Stretching zero-point energy of trifluoromethyl isothiocyanate

Consider the 6 bonds of trifluoromethyl isothiocyanate (SMILES FC(F)(F)N=C=S), leaving out all other motion: 1 is C–F (1.340 Å, a = 2.12 Å⁻¹); 2 is C–F (1.330 Å, a = 2.11 Å⁻¹); 3 is C–F (1.338 Å, a = 2.14 Å⁻¹); 4 is C–N (1.403 Å, a = 2 Å⁻¹); 5 is C–N (1.212 Å, a = 2.09 Å⁻¹); 6 is C–S (1.564 Å, a = 1.93 Å⁻¹). With Δrᵢ a bond's extension and aᵢ its Morse parameter, let xᵢ = aᵢΔrᵢ ∈ ℝ, pᵢ = −i∂/∂xᵢ and yᵢ = 1 − exp(−xᵢ). Wilson's kinetic matrix and B3LYP/def2-SVP force constants, rounded and without couplings under 0.4%, give symmetric matrices g and f. In cm⁻¹, H = p·gp + y·fy, with

p·gp = 10.3p₁² + 10.2p₂² + 10.5p₃² + 10.43p₄² + 11.39p₅² + 7.197p₆² − 3.93p₁p₂ − 3.89p₁p₃ − 4.371p₁p₄ − 3.953p₂p₃ − 4.069p₂p₄ − 4.306p₃p₄ − 7.609p₄p₅ − 11.3p₅p₆,
y·fy = 34980y₁² + 37870y₂² + 34860y₃² + 39030y₄² + 86980y₅² + 54080y₆² + 9164y₁y₂ + 8847y₁y₃ + 9585y₁y₄ − 2394y₁y₅ + 1690y₁y₆ + 9180y₂y₃ + 10300y₂y₄ + 830.4y₂y₆ + 9878y₃y₄ − 1855y₃y₅ + 1487y₃y₆ + 2293y₄y₅ − 3467y₄y₆ + 10870y₅y₆.

Bound its lowest eigenvalue E. All claims are about this model, not about experiment.

Bounds, including any figure marked "at least", are rounded outwards (lower ones down, upper ones up); within lower bounds, ε and d·η/2 are rounded up, and the bonds' energies down. The percentages below come from the printed numbers.

Uncoupled, each bond would be a Morse oscillator with energy √(gᵢᵢfᵢᵢ) − gᵢᵢ/4, in all 597.670 + 618.959 + 602.379 + 635.423 + 992.493 + 622.071 = 4068.995. Since |2gᵢⱼpᵢpⱼ| ≤ ε(gᵢᵢpᵢ² + gⱼⱼpⱼ²) for ε = |gᵢⱼ|/√(gᵢᵢgⱼⱼ), and likewise for f, paying for the cross terms leaves the shares (0.409, 0.419, 0.415, 0.035, 0.025, 0.375) of the gᵢᵢ and (0.575, 0.603, 0.577, 0.544, 0.861, 0.834) of the fᵢᵢ. So E ≥ 290.03 + 311.33 + 294.96 + 87.94 + 145.95 + 348.21 = 1478.42, and with one quantum in bond 4 the next level is at least 1653.77.

Completing a square with any vector field F(x) gives p·gp ≥ div F − F·g⁻¹F. Take F = N(y − η) for a matrix N with diagonal d, so that div F = Σdᵢ(1 − yᵢ), and put η = f⁻¹d/2. What remains is a quadratic form, and

E ≥ tr N − d·η/2 whenever f − Nᵀg⁻¹N ⪰ 0.

For N = diag(411.3, 437.7, 419.2, 299.6, 439.9, 299) that matrix has the pivots 13900, 13200, 11700, 23400, 25900, 4.10, and E ≥ 2306.7 − 4.06. The choice N = √(gf) makes the matrix vanish. Its trace is half the sum of the harmonic frequencies 724.4, 989.5, 1227.0, 1257.3, 1307.5, 2133.5, which before their rounding is at least 3819.63. It has d = (571.16, 593.67, 576.30, 585.23, 940.64, 552.63) and η = (0.00601, 0.00561, 0.00606, 0.00530, 0.00520, 0.00454), whose unrounded values give d·η/2 ≤ 10.38.

From above, take the product of exp(−bᵢ(1 − mᵢ)xᵢ + bᵢyᵢ), with b = (58.28, 60.93, 57.62, 61.17, 87.39, 86.68) and means ⟨y⟩ = m = (0.00627, 0.00582, 0.00631, 0.00591, 0.00547, 0.00518). Its energy is 2030.17 (kinetic) + 2030.18 (variances) + 11.82 (m·fm). Ritz's method multiplies it by polynomials in y. Each distance below is to the best opposite bound, 3809.25 or 3810.4, relative to the anharmonic correction 10.38.

method | bound | distance | time
N diagonal | ≥ 2302.64 | 14500% | 30 ms
N on bonds that meet (22 entries) | ≥ 3651.7 | 1530% | 50 ms
N full (36 entries) | ≥ 3809.25 | 11% | 20 ms
degree 0 (1 function) | ≤ 4072.2 | 2530% | 40 ms
degree 2 (28 functions) | ≤ 3852.8 | 420% | 40 ms
degree 4 (210 functions) | ≤ 3817.9 | 83% | 80 ms
degree 6 (924 functions) | ≤ 3811.6 | 23% | 80 ms
degree 8 (3003 functions) | ≤ 3810.4 | 11% | 200 ms

Temple's inequality cannot start, since 1653.77 is 2160 below the trial energy. So 3809.25 ≤ E ≤ 3810.4 for trifluoromethyl isothiocyanate, and the uncoupled value is too high by at least 250.

Forcing some entries of N to zero, and maximizing its trace again, shows what the 5 kinds of pair with the largest |NᵢⱼNⱼᵢ| are worth; the loss is the fall in the lower bound. Couplings are relative to the geometric mean of the diagonal, and the correlation of the y's is the Ritz state's.

pairs | bonds | in g | in f | correlation | loss
(5,6) | C–N, C–S | −0.624 | 0.079 | −0.385 | 470
(4,5) | C–N, C–N | −0.349 | 0.020 | −0.207 | 230
(4,6) | C–N, C–S | 0 | −0.038 | −0.028 | 54
(1,4) | C–F, C–N | −0.211 | 0.130 | −0.167 | 69
(3,4) | C–F, C–N | −0.206 | 0.134 | −0.166 | 63

Gaps and ratios use the printed bounds unless stated. Intermediate decimals and uncertified values are each rounded from full precision. The final lower bound is that of the full N, kept to eight decimals.